A donor in a square quantum well in a strong magnetic field

A unit charge sits at the origin, and the electron is kept to −1 < z < 3 by hard walls, with no image forces. In effective atomic units the nonrelativistic electron has H = ½(p + A)² − 500 − 1/r, with A = 500(−y, x, 0), so B = 1000, and the lowest Landau level is at 0. In the 3D continuum, enclose E, the second level with L_z = −1.

Bounds, including those on constants and percentages, are rounded outwards (lower ones down, upper ones up), as are the least and greatest depths. Gaps and percentages come from the printed numbers.

Binding is measured from the empty well's second level, (1/8)π² ≈ 1.2337006.

The Landau level n costs 1000n. Let Vₙ(z) be the attraction's element between levels 0 and n. A unit charge at the origin has V₀ = √500·[(1 − 2ζ²)g + 2ζ]/2, with ζ = √500·|z| and g = √π exp(ζ²) erfc ζ. That peaks at ½√(500π) ≤ 19.9, where (Vₙ/V₀)² = 1/8, 3/64 and 25/1024 for n = 1, 2, 3, and falls as 1/|z| − 0.002/|z|³. On n ≥ 1, a computed matrix norm gives 1/r ≤ 0.73n√B, so the attraction and E use at most 0.73/√1000 + 1.2338/1000 ≤ 0.025 of those levels' cost. Completing the square on them puts E between the second levels of the 1D wells V₀ and
  W = V₀ + Y/0.975,  Y = Σ Vₙχₙ over all n ≥ 1.
Freezing z gives χₙ = Vₙ/(1000n), and Schur's test allows the smoothed χₙ = (1000n + ½p_z²)⁻¹Vₙ, taken on the whole line. The table's Y is summed from unrounded Vₙ.
z | axial attraction | V₀ | V₁ | V₂ | frozen Y | smoothed Y
0 | ∞ | 19.8 | 7.01 | 4.3 | 0.066 | 0.048
0.015 | 66.7 | 18.4 | 5.74 | 3.1 | 0.040 | 0.034
0.03 | 33.3 | 16.1 | 4.01 | 1.8 | 0.018 | 0.018
0.06 | 16.7 | 12.0 | 1.87 | 0.58 | 0.0037 | 0.0045
0.12 | 8.33 | 7.43 | 0.509 | 0.078 | 2.6e-4 | 3.4e-4
0.3 | 3.33 | 3.26 | 0.0477 | 0.0017 | 2.3e-6 | 2.4e-6
1.2 | 0.833 | 0.832 | 8.13e-4 | 2.1e-6 | 6.6e-10 | 6.6e-10

The nodes of u″ = −q²u, q² = 2(depth + ε), count the levels below ε. Take ε = −0.55 with the frozen W's greatest depth in each step, and ε = 0 with V₀'s least. Start from u(−1) = 0, and carry q and u′/u unrounded.
z | greatest | q | final u′/u | least | q | final u′/u
−1 to −0.4 | 2.48 | 1.96 | 0.812 | 0.997 | 1.41 | 1.25
−0.4 to −0.24 | 4.05 | 2.65 | −0.334 | 2.46 | 2.22 | 0.352
−0.24 to −0.14 | 6.56 | 3.47 | −1.64 | 4.02 | 2.84 | −0.458
−0.14 to −0.07 | 11 | 4.57 | −3.59 | 6.53 | 3.61 | −1.44
−0.07 to −0.01 | 19.2 | 6.11 | −7.65 | 10.9 | 4.67 | −3.05
−0.01 to 0.1 | 19.9 | 6.22 | 3360 (after a node) | 8.54 | 4.13 | −7.94
0.1 to 0.4 | 8.57 | 4.00 | 1.54 | 2.46 | 2.22 | 5.35 (after a node)
0.4 to 0.6 | 2.48 | 1.96 | 0.551 | 1.65 | 1.82 | 2.20
0.6 to 0.7 | 1.67 | 1.50 | 0.308 | 1.41 | 1.68 | 1.57
0.7 to 0.9 | 1.43 | 1.33 | −0.0493 | 1.1 | 1.48 | 0.841
0.9 to 1.1 | 1.11 | 1.06 | −0.280 | 0.907 | 1.35 | 0.400
1.1 to 1.3 | 0.911 | 0.850 | −0.451 | 0.767 | 1.24 | 0.0805
1.3 to 1.6 | 0.77 | 0.663 | −0.677 | 0.624 | 1.12 | −0.301
1.6 to 1.9 | 0.627 | 0.392 | −0.910 | 0.524 | 1.02 | −0.690
1.9 to 3 | 0.527 | 0.214i | −48.7 | 0.333 | 0.816 | 28.3 (after a node)
With 1 and 2 nodes, −0.55 ≤ E ≤ 0.

With fine steps, and χ₁ to χ_N smoothed and used in the trial f(z)(|0⟩ + Σχₙ|n⟩):
N | lower | upper | gap/binding | seconds
0 | −0.19241 | −0.19220 | 0.015% | 0.2
1 | −0.19240 | −0.19228 | 0.0084% | 0.2
3 | −0.192394 | −0.192303 | 0.0064% | 0.2
10 | −0.192393 | −0.192306 | 0.0061% | 0.2
40 | −0.192393 | −0.192306 | 0.0061% | 0.2
Relative gaps use the electron's binding energy at the best upper bound, 1.4260066. The adiabatic approximation, which keeps V₀ alone, has its level between −0.192283 and −0.192202. So the fine steps account for a gap of at most 0.0057%, and that approximation misses between 0.0016% and 0.014% of the binding.

The adiabatic state has ⟨V₀⟩ ≈ 1.07, ⟨z⟩ ≈ 1.3 and √⟨z²⟩ ≈ 1.44 (uncertified), and rms distance from the axis √(4/1000) ≈ 0.0632.

Varying L_z:
L_z | lower | upper
0 | −0.22645 | −0.22633
−1 | −0.192393 | −0.192306
−2 | −0.170394 | −0.170312
−3 | −0.153263 | −0.153184
−4 | −0.138881 | −0.138804
−5 | −0.126309 | −0.126233